Barta's bound for the Heisenberg model on a 13-site fragment of the body-centred cubic lattice

For 13 spins 1/2, H = Σ Sᵢ·Sⱼ over 20 bonds: 1–2, 2–3, 2–4, 2–5, 3–6, 3–8, 3–9, 4–7, 4–8, 5–8, 5–9, 6–10, 6–11, 6–12, 7–11, 7–13, 8–11, 8–12, 8–13, 9–12. Bound the lowest energy E with total Sᶻ = 3/2, and the step from E to the lowest energy with Sᶻ = 5/2.

Bounds are rounded outwards (lower ones down, upper ones up) unless marked “about”. Errors and the step's range come from the printed bounds.

Rotating the sublattice {2,6,7,8,9} by π about z (Marshall) makes every exchange element −1/2, so E ≥ min Hψ/ψ for any ψ > 0 on the 1287 configurations with 5 spins down. By Lieb–Mattis the ground state has spin (8 − 5)/2 = 3/2, so E is its energy. If a counts antiparallel bonds, ψ = 1 has Hψ/ψ = 5 − a. As a is at most 20 and averages 20×2×5×8/(13×12) = 400/39, −15 ≤ E ≤ −5.256.

Take ψ = tᵃ with t = 1.25. Exchanging an antiparallel bond's spins adds −½t^(the change in a) to the diagonal energy. The worst configuration at each a:
a | configurations | down spins of the worst | Hψ/ψ
20 | 1 | {2,6,7,8,9} | −5 − ½(3t⁻³ + 4t⁻⁴ + 5t⁻⁵ + 3t⁻⁶ + 4t⁻⁷ + t⁻⁸) ≥ −8.303
17 | 3 | {2,6,8,9,13} | −3.5 − ½(t³ + 6t⁻³ + 2t⁻⁴ + 5t⁻⁵ + 3t⁻⁶) ≥ −7.635
16 | 9 | {2,5,6,7,8} | −3 − ½(t⁴ + t⁻¹ + t⁻² + 5t⁻³ + 5t⁻⁴ + 3t⁻⁵) ≥ −7.737
15 | 16 | {2,3,6,7,8} | −2.5 − ½(t⁵ + 4t⁻¹ + 5t⁻³ + 3t⁻⁴ + 2t⁻⁵) ≥ −7.848
14 | 35 | {2,4,6,9,13} | −2 − ½(t³ + t² + 1 + 4t⁻¹ + 3t⁻² + 3t⁻³ + t⁻⁴) ≥ −7.791
13 | 93 | {2,5,6,7,12} | −1.5 − ½(2t³ + 4 + 5t⁻¹ + 2t⁻²) ≥ −8.094
12 | 153 | {2,3,6,7,9} | −1 − ½(t⁸ + 2 + 7t⁻¹ + 2t⁻²) ≥ −8.421
11 | 234 | {2,3,6,7,13} | −0.5 − ½(2t⁴ + t³ + 2t + 2 + 4t⁻¹) ≥ −7.768
10 | 278 | {2,3,4,6,7} | −½(t⁵ + t⁴ + 2t³ + 3t + 1 + 2t⁻¹) ≥ −7.875
9 | 247 | {2,3,4,7,9} | 0.5 − ½(t⁵ + 2t⁴ + 2t² + 3t + 1) ≥ −7.405
8 | 136 | {2,3,4,5,8} | 1 − ½(2t⁴ + 3t³ + 2t² + t) ≥ −6.559
7 | 58 | {5,8,9,12,13} | 1.5 − ½(2t⁵ + 4t³ + t²) ≥ −6.240
6 | 19 | {1,2,4,7,10} | 2 − ½(t⁷ + t⁴ + 2t³ + t² + t) ≥ −4.965
5 | 5 | {1,2,3,5,9} | 2.5 − ½(2t⁵ + 3t⁴) ≥ −4.214
So E ≥ −8.421. Raising t worsens the row a = 12, and lowering it a = 20. Numerically, those values of a hold 8.7% and 32% of the true state's weight.

For comparison, H is the sum of the stars of 3, 4 and 6 bonds around {2,6,7,8,9}, with the minima −(3 + 2)/4, −(4 + 2)/4 and −(6 + 2)/4, so E ≥ −2×1.25 − 2×1.5 − 2 = −7.5.

The eigenvector certifies −7.14078 ≤ E ≤ −7.14077. Barta's and Rayleigh's bounds, each optimized, with parameters counted after symmetry and errors relative to that upper end:
  tᵃ (1 parameter): −8.356 (17%) and −6.606 (7.5%)
  a factor per bond and site (20 parameters, 0.2 s): −7.511 (5.2%) and −7.003 (1.9%)
  + pairs at distance 2 (38 parameters, 0.2 s): −7.392 (3.5%) and −7.081 (0.84%)
  + all pairs (45 parameters, 0.4 s): −7.367 (3.2%) and −7.088 (0.74%)
Rayleigh's best t is about 1.392, and at its unrounded value Barta's bound is about −12.1.

With 4 spins down, such functions give [−6.149, −5.857]. So by them alone the step lies between −6.149 + 7.088 = 0.939 and −5.857 + 7.367 = 1.51. That sector's eigenvector certifies [−5.88037, −5.88036], and the two eigenvectors narrow the difference to [1.2604, 1.26042].